Raising a 2-RDM bound without knowing the answer: H₇²⁺ as a pentagonal bipyramid with edges of 1.90 Å

H₇²⁺, as a pentagonal bipyramid (apexes last) with edges of 1.90 Å. We keep all 5 electrons, in 7 delocalized ROHF/cc-pVDZ orbitals of the quartet, named by their main parts. Filled in the mean field: 1 = s(H1) + s(H2) + s(H3) + s(H4) + s(H5) + s(H6) + s(H7). Half filled: 2 = s(H2) + s(H3) − s(H4) − s(H5), 3 = s(H1) − s(H3) − s(H4), 4 = s(H6) − s(H7). Empty: 5 = s(H2) − s(H3) + s(H4) − s(H5), 6 = s(H1) − s(H2) − s(H5), 7 = s(H1) + s(H2) + s(H3) + s(H4) + s(H5) − s(H6) − s(H7).

H = Σ h_pq E_pq + ½ Σ (pq|rs)(E_pq E_rs − δ_qr E_ps), where E_pq = a_p†a_q + b_p†b_q, and a and b annihilate up and down electrons. Our bounds are for this finite model, defined by these rounded integrals, with h_pq = h_qp, (pq|rs) = (qp|rs) = (rs|pq) and all others zero. All energies are in millihartree.
h11 = −2265, h22 = −1976, h33 = −1976, h44 = −2034, h55 = −1802, h66 = −1802, h77 = −1897, h13 = −1, h17 = 99
(11|11) = 342, (11|22) = 304, (11|33) = 304, (11|44) = 350, (11|55) = 301, (11|66) = 300, (11|77) = 337, (22|22) = 340, (22|33) = 274, (22|44) = 270, (22|55) = 314, (22|66) = 315, (22|77) = 290, (33|33) = 340, (33|44) = 270, (33|55) = 314, (33|66) = 315, (33|77) = 290, (44|44) = 439, (44|55) = 259, (44|66) = 259, (44|77) = 382, (55|55) = 396, (55|66) = 264, (55|77) = 290, (66|66) = 395, (66|77) = 289, (77|77) = 359
(12|12) = 72, (13|13) = 72, (14|14) = 83, (15|15) = 39, (16|16) = 39, (17|17) = 56, (23|23) = 32, (24|24) = 5, (25|25) = 90, (26|26) = 91, (27|27) = 46, (34|34) = 5, (35|35) = 90, (36|36) = 91, (37|37) = 46, (45|45) = 1, (46|46) = 1, (47|47) = 128, (56|56) = 66, (57|57) = 41, (67|67) = 41
(11|17) = −32, (22|16) = −35, (22|17) = 14, (22|25) = 31, (22|36) = −31, (22|67) = −35, (33|13) = 1, (33|16) = 35, (33|17) = 14, (33|25) = −30, (33|36) = 32, (33|37) = 1, (33|67) = 35, (44|17) = −92, (55|13) = −64, (55|17) = 25, (55|25) = −61, (55|36) = −61, (55|37) = −54, (66|13) = 64, (66|17) = 25, (66|25) = 60, (66|36) = 60, (66|37) = 53, (77|17) = −52
(12|26) = −61, (12|27) = 53, (12|35) = 61, (12|56) = −64, (13|25) = 61, (13|36) = 61, (13|37) = 53, (14|47) = −99, (15|23) = 35, (15|26) = −35, (15|35) = −36, (15|56) = 1, (15|57) = 39, (16|25) = −36, (16|36) = 35, (16|67) = 39, (23|26) = −31, (23|35) = −30, (23|57) = 35, (25|36) = 22, (25|37) = 50, (25|67) = −37, (26|27) = −50, (26|35) = −22, (26|56) = 60, (26|57) = −37, (27|35) = 50, (27|56) = −54, (35|56) = −61, (35|57) = −36, (36|37) = 50, (36|67) = 36

We want a good lower bound on the energy E of the lowest quartet, and will compare with a trial state only at the end. The variational 2-RDM (two-electron reduced density matrix) lower bound, or bootstrap, is a semidefinite program. Its unknowns are the one- and two-body moments (expectation values), and it minimizes ⟨H⟩ under conditions that the true state meets. The moments that it finds, the minimizer, need not be those of any state. They can be taken real, and averaged over spin rotations and the changes of orbitals' signs that leave H unchanged. For an open shell, averaging over rotations makes the program smaller but the bound weaker. We start with the sum rules ⟨N⟩ = 5, ⟨E_pq N⟩ = 5⟨E_pq⟩ and ⟨S²⟩ = 15/4, and with ⟨O†O⟩ ≥ 0 for every O that removes two electrons (the P condition), adds two (Q) or moves one (G). At each step we try further conditions, going on to larger ones, up to a limit, if none gains much. We shortlist them by their results, and from that list keep the cheapest that gains at least three quarters as much as the best.

For orbital 1, say, α1 = a1†a1, β1 = b1†b1, α1′ = 1 − α1, n1 = E11, m1 = 2 − n1, q1 = n1 − 1, S1 is its spin, and z1, s1 and d1 project on zero, single and double occupation. Numbers are computed in floating point unless they are called proved. Proved bounds are rounded outwards. Unproved energies and gains can be off by 1 in their last digit, as we round them so that they add up. Working uses the printed numbers, an expectation value given without working uses the unrounded moments, and a 0 may be a small number rounded.

Step 1. P, Q and G give −7834.834. We show a few of the moments, rounded, in units of 10⁻⁴.
moment | meaning | minimizer
m1 | holes in orbital 1 | 1789
n7 | electrons in orbital 7 | 1605
q4 | excess electrons in orbital 4 | −1119
m1n7 | holes in orbital 1 times electrons in orbital 7 | 2026
m1n5 | holes in orbital 1 times electrons in orbital 5 | 766
m1n6 | holes in orbital 1 times electrons in orbital 6 | 764
S2·S3 | spin correlation of orbital 2 and orbital 3 | 2364
S2·S4 | spin correlation of orbital 2 and orbital 4 | 2220
S3·S4 | spin correlation of orbital 3 and orbital 4 | 2220
E71² | a pair from orbital 1 to orbital 7 | −2569
E41² | a pair from orbital 1 to orbital 4 | −1605
E51² | a pair from orbital 1 to orbital 5 | −1437

Erdahl's T2 condition is ⟨O†O + OO†⟩ ≥ 0 for any sum O of products of a creator followed by two annihilators. The three-body terms cancel. The negative eigenvalues of the whole T2 matrix, over spin orbitals, add up to −34917 in those units, with most weight on products of the orbitals 1†17 (5%), 2†14 (4%), 3†14 (4%) and 1†14 (3%).

To find the numbered tests, we scan thousands of simple inequalities at the minimizer, and pick a few that it breaks, favouring short ones with a large estimated gain.

(1) An orbital that is empty or doubly occupied acts as a spin ½ (Anderson's pseudospin), which adding a pair flips. W = ¼[(n1 − 1)(n4 − 1) + (E14² + E41²)] is a product of the pseudospins of orbitals 1 and 4. It is ¼ or −¾ if neither is singly occupied, and otherwise 0. So W ≥ −¾(1 − s4).
⟨¾(1 − s4) + W⟩ = ⟨¾ + ¼ q4 − ¾ s4 − ¼ m1q4 + ½ E41²⟩ = 7500 + ¼(−1119) − ¾(8737) − ¼(585) + ½(−1605) ≈ −281, which is impossible.

(2) The spin of orbital 2 can couple to orbital 4 only while that holds one electron, and S2·S4 is −¾ in a singlet and ¼ in a triplet. So S2·S4 ≤ ¼ s4.
⟨¼ s4 − S2·S4⟩ = ¼(8737) − 2220 ≈ −36, which is impossible.

(3) An odd number of electrons in orbitals 1 and 6 leaves a net spin. With Y = m1 − 2 q4 − n6 − 1 and T = S1 − S6, Y + 2Tz is odd, so its square is at least 1, and averaging over rotations gives 3Y² + 4T² ≥ 3.
⟨Y²⟩ = ⟨5 − m1 + 4 q4 + 3 n6 + 2 z1 − 4 s4 + 2 d6 − 4 m1q4 − 2 m1n6 + 4 q4n6⟩ = 50000 − 1789 + 4(−1119) + 3(614) + 2(805) − 4(8737) + 2(97) − 4(585) − 2(764) + 4(−218) = 7693
⟨T²⟩ = ⟨¾ s1 + ¾ s6 − 2 S1·S6⟩ = ¾(179) + ¾(421) − 2(61) = 328
⟨3Y² + 4T² − 3⟩ = 3(7693) + 4(328) − 30000 = −5609, which is impossible.

Braces limit O to some orbitals. Three sets in braces give the orbitals for each of O's three factors. Doublet or quartet limits O to that spin. We can ask that a few orbitals have a positive reduced density matrix, with only the electron numbers and spins that the other orbitals can complete. Its higher moments are new unknowns, shared with any other condition on those orbitals.
A condition's cost is its number of Lagrange multipliers: one for an equation or inequality, and r(r + 1)/2 for each spin block with r rows, which makes 3724 for P, Q and G. Its least eigenvalue is that of its matrix at the current minimizer, in the moments' units, with a row for each distinct product of operators. Its gain is the rise in the bound when we add it and solve again. A density matrix has a row for each allowed state. Higher moments are chosen to make the least eigenvalue as large as possible, even where kept conditions share them.
To search for good orbitals for a type of condition, we estimate the gains of many choices, solve with up to three of the most promising, and list the best. Other candidates may just take the orbitals of a numbered test. In all we solve with 15 conditions, and list 10.
condition | cost | least eigenvalue | gain
(1) alone | 1 | – | 0.509
(3) alone | 1 | – | 0.483
(2) alone | 1 | – | 0.198
density matrix of {1,4} | 14 | −116 | 2.372
T2 on {1,7} | 39 | −365 | 0.299
(2) for every choice of orbitals | 42 | – | 0.655
quartet T2 on {1,4,7} | 45 | −108 | 0.038
(3) for every choice of orbitals | 105 | – | 1.270
doublet T2 on {2,3}†{4}{1,5,6,7} | 136 | −733 | 8.431
density matrices of all pairs | 294 | −126 | 4.053
We keep doublet T2 on {2,3}†{4}{1,5,6,7}, and the bound rises to −7826.403.

Step 2. The unit is now 10⁻³. From here on we mostly pick moments that have changed a lot, or that a test below depends on.
moment | meaning | last minimizer | minimizer
q4 | excess electrons in orbital 4 | −112 | −49
s4 | orbital 4 singly occupied | 874 | 948
m1q4 | holes in orbital 1 times excess electrons in orbital 4 | 58 | −35
S1·S2 | spin correlation of orbital 1 and orbital 2 | −7 | 13
E74² | a pair from orbital 4 to orbital 7 | 23 | 9

The negative eigenvalues of T2 add up to −1665, led by 1†12 (3%), 1†13 (3%), 1†34 (3%) and 1†24 (3%).

(4) W = ¼[(n1 − 1)(n4 − 1) − (E14² + E41²)] is a product of the pseudospins of orbitals 1 and 4. It is ¼ or −¾ if neither is singly occupied, and otherwise 0. So W ≤ ¼(1 − s4).
⟨¼(1 − s4) − W⟩ = ⟨¼ − ¼ q4 − ¼ s4 + ¼ m1q4 + ½ E41²⟩ = 250 − ¼(−49) − ¼(948) + ¼(−35) + ½(−65) = −16, which is impossible.

T2′ extends T2 by letting each of its two squares add its own single annihilators, on any of the same orbitals, to O.
We solve with 15 conditions, and list 8.
condition | cost | least eigenvalue | gain
(4) alone | 1 | – | 0.241
(4) for every choice of orbitals | 42 | – | 0.241
quartet T2 on {1,2,3} | 45 | 44 | 0.000
density matrices of {1,2,4}, {1,3,4} and {1,4,7} | 231 | −3.1 | 2.128
density matrices of all pairs | 294 | −8.3 | 1.259
T2 on {1,4,7} | 423 | −30 | 0.761
T2′ on {2,5}†{1,3,6}{1,3,6} | 427 | −19 | 1.062
density matrix of {1,2,4,7} | 437 | −1.8 | 4.704
We keep the density matrix of {1,2,4,7}, and the bound rises to −7821.699.

Step 3. The unit is now 10⁻⁴.
moment | meaning | last minimizer | minimizer
s2 | orbital 2 singly occupied | 9521 | 9789
z1 | orbital 1 empty | 588 | 286
S2·S4 | spin correlation of orbital 2 and orbital 4 | 2059 | 1685
E61 | an electron from orbital 1 to orbital 6 | 10 | 138
E32² | a pair from orbital 2 to orbital 3 | −56 | −181

The negative eigenvalues of T2 add up to −10702, led by 3†12 (3%), 3†26 (3%), 2†36 (3%) and 2†13 (3%).

(5) W = ¼[(n2 − 1)(n3 − 1) − (E23² + E32²)] is a product of the pseudospins of orbitals 2 and 3. It is ¼ or −¾ if neither is singly occupied, and otherwise 0. So W ≤ ¼(1 − s2).
⟨¼(1 − s2) − W⟩ = ⟨¼ − ¼ s2 − ¼ q2q3 + ½ E32²⟩ = 2500 − ¼(9789) − ¼(84) + ½(−181) ≈ −59, which is impossible.

(6) This tests the amplitude for moving an electron from orbital 2 to orbital 5 with the T2 operators u = b3†a2b2, v = a3†a2a5, w = b3†b2a5 and x = b1†b2a5, writing (u,v) for ⟨u†v + vu†⟩.
(u,u) = ⟨α2β2β3′ + α2′β2′β3⟩ = ⟨½ − ½ s2 − ½ q2q3⟩ = 63
(v,v) = ⟨α2α3′α5 + α2′α3α5′⟩ = ⟨¼ − ¼ q2 + ¼ q3 − ¼ q2q3 + ¼ q2n5 − ¼ q3n5 − ⅓ S2·S3 + ⅓ S2·S5 − ⅓ S3·S5⟩ = 1702
(w,w) = ⟨β2β3′α5 + β2′β3α5′⟩ = ⟨¼ − ¼ q2 + ¼ q3 − ¼ q2q3 + ¼ q2n5 − ¼ q3n5 − ⅓ S2·S3 − ⅓ S2·S5 + ⅓ S3·S5⟩ = 1693
(x,x) = ⟨β1′β2α5 + β1β2′α5′⟩ = ⟨½ − ¼ m1 − ½ q2 − ¼ n5 + ¼ m1q2 + ¼ m1n5 + ¼ q2n5 − ⅓ S1·S2 + ⅓ S1·S5 − ⅓ S2·S5⟩ = 4481
(u,v) = ⟨a5†b3†b2a3⟩ = ⟨⅙ E52 + ⅙ E52q3 + ⅓ E32E53⟩ = 55
(u,w) = ⟨−a5†a2β2 + a5†a2β3⟩ = ⟨−⅙ E52 + ½ E52m2 + ⅓ E52q3 + ⅙ E32E53⟩ = 113
(u,x) = ⟨a5†b3†b1a2⟩ = ⟨⅓ E31E52 + ⅙ E51E32⟩ = −448
(v,w) = ⟨a2†b3†b2a3⟩ = ⟨−⅔ S2·S3⟩ = −1539
(v,x) = ⟨a3†b2†b1a2⟩ = ⟨⅙ E31 + ⅙ E31q2 + ⅓ E21E32⟩ = 7
(w,x) = ⟨b3†b1 − b3†b1β2 − b3†b1α5⟩ = ⟨⅓ E31 − ⅙ E31q2 − ⅓ E31n5 + ⅙ E21E32 − ⅙ E51E35⟩ = −37
For O = 10u − 4v − 4w + x, (O,O) = 100(63) + 16(1702) + 16(1693) + 4481 − 80(55) − 80(113) + 20(−448) + 32(−1539) − 8(7) − 8(−37) = −6307, which is impossible.

We solve with 13 conditions, and list 9.
condition | cost | least eigenvalue | gain
(5) alone | 1 | – | 0.088
(5) for every choice of orbitals | 42 | – | 0.088
quartet T2 on {1,2,3} | 45 | 782 | 0.000
density matrices of {2,3,5} and {2,3,6} | 154 | −14 | 0.755
density matrices of {1,2,4}, {1,3,4} and {1,4,7} | 231 | −1.4 | 0.018
doublet T2 on {2,3}†{2,3}{1,3,6} | 253 | −162 | 0.668
density matrix of {1,2,3,5} | 437 | −13 | 3.042
density matrix of {2,3,5,6} | 437 | −8.7 | 3.383
T2′ on {2,3}†{2,3}{1,3,5,6} | 925 | −233 | 1.984
The last addition has cut the gain of the density matrices of {1,2,4}, {1,3,4} and {1,4,7} from 2.128 to 0.018. We keep the density matrix of {2,3,5,6}, and the bound rises to −7818.316.

Step 4.
moment | meaning | last minimizer | minimizer
n6 | electrons in orbital 6 | 593 | 563
q2 | excess electrons in orbital 2 | −25 | −89
S4·S6 | spin correlation of orbital 4 and orbital 6 | 100 | 110
S5·S6 | spin correlation of orbital 5 and orbital 6 | 31 | −32
E73 | an electron from orbital 3 to orbital 7 | −28 | −61

T1 is like T2, but for products of three annihilators. The negative eigenvalues of T1 add up to −1621, led by 236 (12%), 123 (12%), 127 (11%) and 225 (7%). Those of T2 add up to −8204, led by 3†12 (5%), 2†13 (3%), 2†36 (3%) and 3†26 (3%).

(7) The spin of orbital 4 can couple to orbital 6 only while that holds one electron. So S4·S6 ≤ ¼ s6.
⟨¼ s6 − S4·S6⟩ = ¼(365) − 110 = −18.75, which is impossible.

We solve with 21 conditions, and list 10.
condition | cost | least eigenvalue | gain
density matrix of {4,6} | 14 | −9.3 | 0.020
density matrix of {1,3,6} | 77 | −4.2 | 0.114
T2′ on {3}†{2,5}{1,3,6} | 274 | −187 | 0.634
density matrices of all pairs | 294 | −9.3 | 0.031
doublet T2 on {3,6}†{2,5}{1,3,6} | 300 | −167 | 0.574
density matrices of {1,2,3}, {1,2,5}, {1,2,6} and {1,3,6} | 308 | −4.2 | 0.143
density matrix of {1,3,4,7} | 437 | −15 | 3.225
quartet T2 on {1,2,3,4,5} | 1275 | 108 | 0.000
T1 on {1,2,3,5,6,7} | 2695 | −191 | 2.166
T2 on {2,3,5,6}†{1,2,3}{1,5,6} | 2874 | −236 | 1.547
We keep the density matrix of {1,3,4,7}, and the bound rises to −7815.091.

Step 5.
moment | meaning | last minimizer | minimizer
s2 | orbital 2 singly occupied | 9753 | 9826
s3 | orbital 3 singly occupied | 9739 | 9824
S1·S3 | spin correlation of orbital 1 and orbital 3 | 51 | 147
S3·S4 | spin correlation of orbital 3 and orbital 4 | 1938 | 1752
E61 | an electron from orbital 1 to orbital 6 | 136 | 9

The negative eigenvalues of T1 add up to −1735, led by 123 (15%), 236 (14%), 335 (7%) and 225 (7%). Those of T2 add up to −7199, led by 2†13 (5%), 3†12 (5%), 2†36 (4%) and 3†26 (4%).

(8) This tests the amplitude for moving two electrons from orbitals 1 and 3 to orbitals 2 and 5 with the T2 operators u = b5†a2b2, v = b5†a3b3, w = a1†a2a3 and x = b1†a2b3.
(u,u) = ⟨α2β2β5′ + α2′β2′β5⟩ = ⟨½ + ½ q2 − ½ s2 − ½ q2n5⟩ = 100
(v,v) = ⟨α3β3β5′ + α3′β3′β5⟩ = ⟨½ + ½ q3 − ½ s3 − ½ q3n5⟩ = 102
(w,w) = ⟨α1′α2α3 + α1α2′α3′⟩ = ⟨¼ − ¼ q2 − ¼ q3 + ¼ m1q2 + ¼ m1q3 + ¼ q2q3 − ⅓ S1·S2 − ⅓ S1·S3 + ⅓ S2·S3⟩ = 3232
(x,x) = ⟨β1′α2β3 + β1α2′β3′⟩ = ⟨¼ − ¼ q2 − ¼ q3 + ¼ m1q2 + ¼ m1q3 + ¼ q2q3 + ⅓ S1·S2 − ⅓ S1·S3 − ⅓ S2·S3⟩ = 1723
(u,v) = ⟨a3†b3†b2a2⟩ = ⟨½ E32²⟩ = 3
(u,w) = ⟨a3†b5†b2a1⟩ = ⟨⅓ E31E52 + ⅙ E51E32⟩ = −428
(u,x) = ⟨b3†b5†b2b1⟩ = ⟨⅙ E31E52 − ⅙ E51E32⟩ = −207
(v,w) = ⟨−a2†b5†b3a1⟩ = ⟨−⅓ E21E53 − ⅙ E51E23⟩ = 430
(v,x) = ⟨−a2†b5†b1a3⟩ = ⟨−⅙ E21E53 − ⅓ E51E23⟩ = 223
(w,x) = ⟨a1†b3†b1a3⟩ = ⟨−⅔ S1·S3⟩ = −98
For O = 4u − 4v + w + x, (O,O) = 16(100) + 16(102) + 3232 + 1723 − 32(3) + 8(−428) + 8(−207) − 8(430) − 8(223) + 2(−98) = −2409, which is impossible.

We solve with 8 conditions, and list 5.
condition | cost | least eigenvalue | gain
(8) with any coefficients | 10 | −72 | 0.091
density matrices of {1,2,3}, {1,2,5}, {1,2,6} and {1,3,5} | 308 | 0.10 | 0.058
T2 on {1,2,3} | 423 | 47 | 0.000
T1 on {1,2,3,5,6,7} | 2695 | −237 | 2.776
T2′ on {1,2,3,5,6}†{2,3,6}{1,2,3,6} | 4120 | −253 | 1.743
The last addition has raised the gain of T1 on {1,2,3,5,6,7} from 2.166 to 2.776. We keep T1 on {1,2,3,5,6,7}, and the bound rises to −7812.315.

We stop here, at our limit of five steps.

How much is still missing? The bound has risen by 22.519, while the sum of T2's negative eigenvalues, in units of 10⁻³, has gone from −3492 to −181. But that sum can't see what T2 itself misses, so a small one doesn't mean a small gap. To know, we need an upper bound.
A configuration lists the number of electrons in each orbital. The upper bound comes from a trial state, here the lowest quartet eigenvector, at −7802.898. Its main configurations, with their weights rounded down, are 2111000 83.2%, 1111001 9.5%, 1111010 2.1%, 1201100 1.0%, 1021100 1.0%, 0111002 0.98%. So the gap was 31.936 and is now 9.417, with 71% of it closed.

These five additions cost 4142. Leaving out each addition in turn would lose 0.000, 3.821, 1.974, 3.835 and 2.776. So doublet T2 on {2,3}†{4}{1,5,6,7} could now be dropped. For comparison, P, Q and G would leave 19.151 with all of T1 at a cost of 6958, or 6.104 with all of T2′ at a cost of 74781.

For the member of the multiplet with Sz = S, which S₊ annihilates, instead of the average over rotations, P, Q and G alone would cost 10675 and leave an energy gap of 4.156.

For the conditions that we kept, the Lagrange multipliers write H as a constant plus terms with nonnegative expectation values (a sum-of-squares certificate, too long to print). Rounding them and the trial state, checking in exact arithmetic and rounding the result outwards proves −7812.316 ≤ E ≤ −7802.898.
Evaluating the certificate in the trial state shows where the remaining gap is, rounded so as to add up: 1.874 in P, 0.121 in Q, 3.820 in G, 0.538 in the density matrix of {1,2,4,7}, 0.160 in the density matrix of {2,3,5,6}, 0.658 in the density matrix of {1,3,4,7} and 2.246 in T1 on {1,2,3,5,6,7}. The other condition has under 0.001.